(s + p)⊗t₁ᵤ pseudo-Jahn–Teller model with a state-dependent frequency and anharmonicity: third level of a sector

A level |s⟩ (σz = −1) and three degenerate levels |i⟩ (σz = +1) are mixed by three degenerate vibrations aᵢ. Their number of quanta, N = Σaᵢ†aᵢ, has no cut-off, and in units of one quantum
H = N + 1.5σz − 0.25σzN + 0.02N(N − 1) + 1.5Σᵢ(|s⟩⟨i| + |i⟩⟨s|)(aᵢ + aᵢ†).
Enclose the third-lowest eigenvalue E among the states that H connects to |s⟩ with no quanta.

Bounds are rounded outwards (lower ones down, upper ones up). Gaps come from the printed numbers.

Rotations and reflections leave one state for each N: (Σaᵢ†²)ʲ on the starting state for N = 2j, and Σaᵢ†|i⟩⟨s| on that for N = 2j+1. Raising an |s⟩ state gives Σaᵢaᵢ† = N + 3 as the squared norm, and lowering it gives N. In this chain d(n) = ⟨n|H|n⟩ and β(n) = ⟨n−1|H|n⟩², counting sites from 0.
d(2j) = 2j − 1.5 + 0.25(2j) + 0.02(2j)(2j−1) = 0.08j² + 2.46j − 1.5, β(2j) = 2.25(2j).
d(2j+1) = (2j+1) + 1.5 − 0.25(2j+1) + 0.02(2j+1)(2j) = 0.08j² + 1.54j + 2.25, β(2j+1) = 2.25(2j+3).
Thus d = −1.5, 2.25, 1.04, 3.87, 3.74, 5.65, 6.6, 7.59, … and β = 0, 6.75, 4.5, 11.25, 9, 15.75, 13.5, 20.25, ….

For any weight q > 0, a link can lower the energy by at most qψ(n)² + (β/q)ψ(n−1)², by a completed square. So H ≥ diag R, with R(n) = d(n) − q(n) − β(n+1)/q(n+1) and q(0) = 0. For the tail, q(2j) = 0.625(2j) and q(2j+1) = 0.5(2j+3) give
R(2j) = 0.08j² + 2.46j − 1.5 − 0.625(2j) − 4.5 = 0.08j² + 1.21j − 6,
R(2j+1) = 0.08j² + 1.54j + 2.25 − 0.5(2j+3) − 3.6 = 0.08j² + 0.54j − 2.85.
Beyond site 13, R(n) ≥ R(15) = 4.85 ≥ x = −0.602, so there the pivots of H − x, eliminated inwards by p(n) = d(n) − x − β(n+1)/p(n+1), are at least q(n). From q(14) = 8.75, rounding down:
p(13): 14.972 − 31.5/8.75 → 11.372
p(12): 16.742 − 33.75/11.372 → 13.774
p(11): 12.552 − 27/13.774 → 10.591
p(10): 13.402 − 29.25/10.591 → 10.64
p(9): 10.292 − 22.5/10.64 → 8.177
p(8): 10.222 − 24.75/8.177 → 7.195
p(7): 8.192 − 18/7.195 → 5.69
p(6): 7.202 − 20.25/5.69 → 3.643
p(5): 6.252 − 13.5/3.643 → 2.546
p(4): 4.342 − 15.75/2.546 → −1.845
p(3): 4.472 + 9/1.845 → 9.35
p(2): 1.642 − 11.25/9.35 → 0.438
p(1): 2.852 − 4.5/0.438 → −7.422
p(0): −0.898 + 6.75/7.422 → 0.011
With two negative pivots, Sylvester's law of inertia allows at most two levels below x, so E ≥ −0.602.

Cutting the chain after site 13 can only raise each level (Ritz). At x = −0.6, rounding up:
p(13): 14.97 → 14.97
p(12): 16.74 − 33.75/14.97 → 14.486
p(11): 12.55 − 27/14.486 → 10.687
p(10): 13.4 − 29.25/10.687 → 10.664
p(9): 10.29 − 22.5/10.664 → 8.181
p(8): 10.22 − 24.75/8.181 → 7.195
p(7): 8.19 − 18/7.195 → 5.689
p(6): 7.2 − 20.25/5.689 → 3.641
p(5): 6.25 − 13.5/3.641 → 2.543
p(4): 4.34 − 15.75/2.543 → −1.853
p(3): 4.47 + 9/1.853 → 9.327
p(2): 1.64 − 11.25/9.327 → 0.434
p(1): 2.85 − 4.5/0.434 → −7.518
p(0): −0.9 + 6.75/7.518 → −0.002
Three are negative, so E < −0.6.

Likewise, with more digits and enough sites to converge, for levels 1 to 4:
level | uncoupled | lower | upper
1 | −1.5 | −3.3506 | −3.3505
2 | 1.04 | −2.1009 | −2.1008
3 | 2.25 | −0.6007 | −0.6006
4 | 3.74 | 1.1114 | 1.1115
Levels 1 and 2 stay at least 1.24 apart.

Levels 2 to 4 have the mean spacing D ≈ 1.61. Each row is a separate certificate, whose pivots keep more digits than the worked ones.
last site kept | lower (pivots) | upper (chain cut there) | gap/D | time
2 | −3.26 (tail) | 4.62 | 4.9 | 4 ms
4 | −1.65 (tail) | 2.06 | 2.3 | 6 ms
7 | −0.78 | −0.38 | 0.25 | 4 ms
10 | −0.608 | −0.594 | 0.0087 | 4 ms
13 | −0.600703 | −0.600624 | 4.9e-5 | 5 ms
17 | −0.600656302 | −0.600656290 | 7.5e-9 | 4 ms
(tail): set by the least R further out.

The uncertified eigenvector's largest weights are 23% on site 2, 19% on site 6 and 19% on site 5, with ⟨N⟩ ≈ 4.37 and ⟨σz⟩ ≈ −0.262.